The transverse-field Ising model on a 9-site fragment of the body-centred cubic lattice, at Γ = 4

With Pauli matrices on 9 sites, H = C − Γ Σ Xᵢ and C = Σ J ZᵢZⱼ over 12 bonds:
J = 1 on 1–3, 2–3, 2–4, 4–7
J = −1 on 1–4, 2–5, 2–6, 3–7, 3–8, 4–9, 5–8, 6–9
Bound the lowest energy E₀.

Bounds are rounded outwards (lower ones down, upper ones up), and the values g(b) are rounded down before they are summed. Errors come from the printed bounds.

C is least, −8, in 12 configurations, such as {3,7,8} down, which frustrates 2–4, 5–8. So −8 − 9×4 = −44 ≤ E₀ ≤ −36, the energy with every X = 1. Give each site half of its bonds' energy, of size at most ½Σ|J|. Xᵢ anticommutes with that, so E₀ ≥ −6×√(4² + 1²) − 3×√(4² + 2²) ≥ −38.156.

No off-diagonal element is positive, so E₀ ≥ min Hψ/ψ over configurations, for any ψ > 0 (Barta). Take ψ = r^(C/2) with r = 0.885. If flipping site i raises C by 2bᵢ, then Hψ/ψ = Σ g(bᵢ) with g(b) = −b/2 − 4×0.885ᵇ, which is at least −4.454 at b = 4, −4.133 at 2, −4 at 0, −4.108 at −2, −4.521 at −4. The worst configuration at each value of C:
C | configurations | down spins of the worst | Hψ/ψ
−8 | 12 | {3,7,8} | g(4) + 6g(2) + 2g(0) ≥ −37.252
−4 | 144 | {2,3,7,8} | g(4) + 4g(2) + 2g(0) + 2g(−2) ≥ −37.202
0 | 200 | {7,8} | 3g(2) + 4g(0) + g(−2) + g(−4) ≥ −37.028
4 | 144 | {2,3,4,7,8} | g(2) + 5g(0) + g(−2) + 2g(−4) ≥ −37.283
8 | 12 | {2,4,7,8} | 2g(0) + 6g(−2) + g(−4) ≥ −37.169
So Barta's bound is E₀ ≥ −37.283.

The eigenvector certifies −36.74471 ≤ E₀ ≤ −36.74470. It has mean X ≈ 0.98, and weight ≈ 0.061 on the 12 minima of C. Optimized Barta and Rayleigh bounds, with sizes counted after symmetry, and errors from that upper end relative to the 0.7447 that it gains below −36:
  log ψ ∝ C (1 parameter): −37.265 (70%) and −36.7416 (0.42%)
  a weight per bond (6 parameters): −37.213 (63%) and −36.7417 (0.40%)
  + ZᵢZⱼ at distance 2 (15 parameters): −36.807 (8.4%) and −36.74464 (<0.01%)
  + all ZᵢZⱼ (20 parameters): −36.782 (5.0%) and −36.74468 (<0.01%)
  + any function of each bᵢ (24 parameters): −36.7500 (0.71%) and −36.74470 (<0.01%)
Minimizing ⟨H⟩ subject only to ⟨O†O⟩ ≥ 0 needs no enumeration. It gives −36.757 (1.7%; 65 moments) with O spanned by 1 and single Paulis, −36.757 (1.7%; 127 moments) with bond ZZ too and −36.74478 (0.011%; 680 moments, 0.4 s) with all bond strings.

The two simple lower bounds at other fields, each retuned, with wC shared out among the sites and the rest bounded by C's minimum:
Γ | w | anticommutation ≥ | r | Barta ≥ | E₀ ≤
0.25 | 0.15 | −9.73 | 0.47 | −8.85 | −8.57
1 | 0.65 | −14.88 | 0.68 | −12.99 | −11.90
3 | 1 | −29.80 | 0.8525 | −28.67 | −27.98
10 | 1 | −90.90 | 0.9514 | −90.51 | −90.29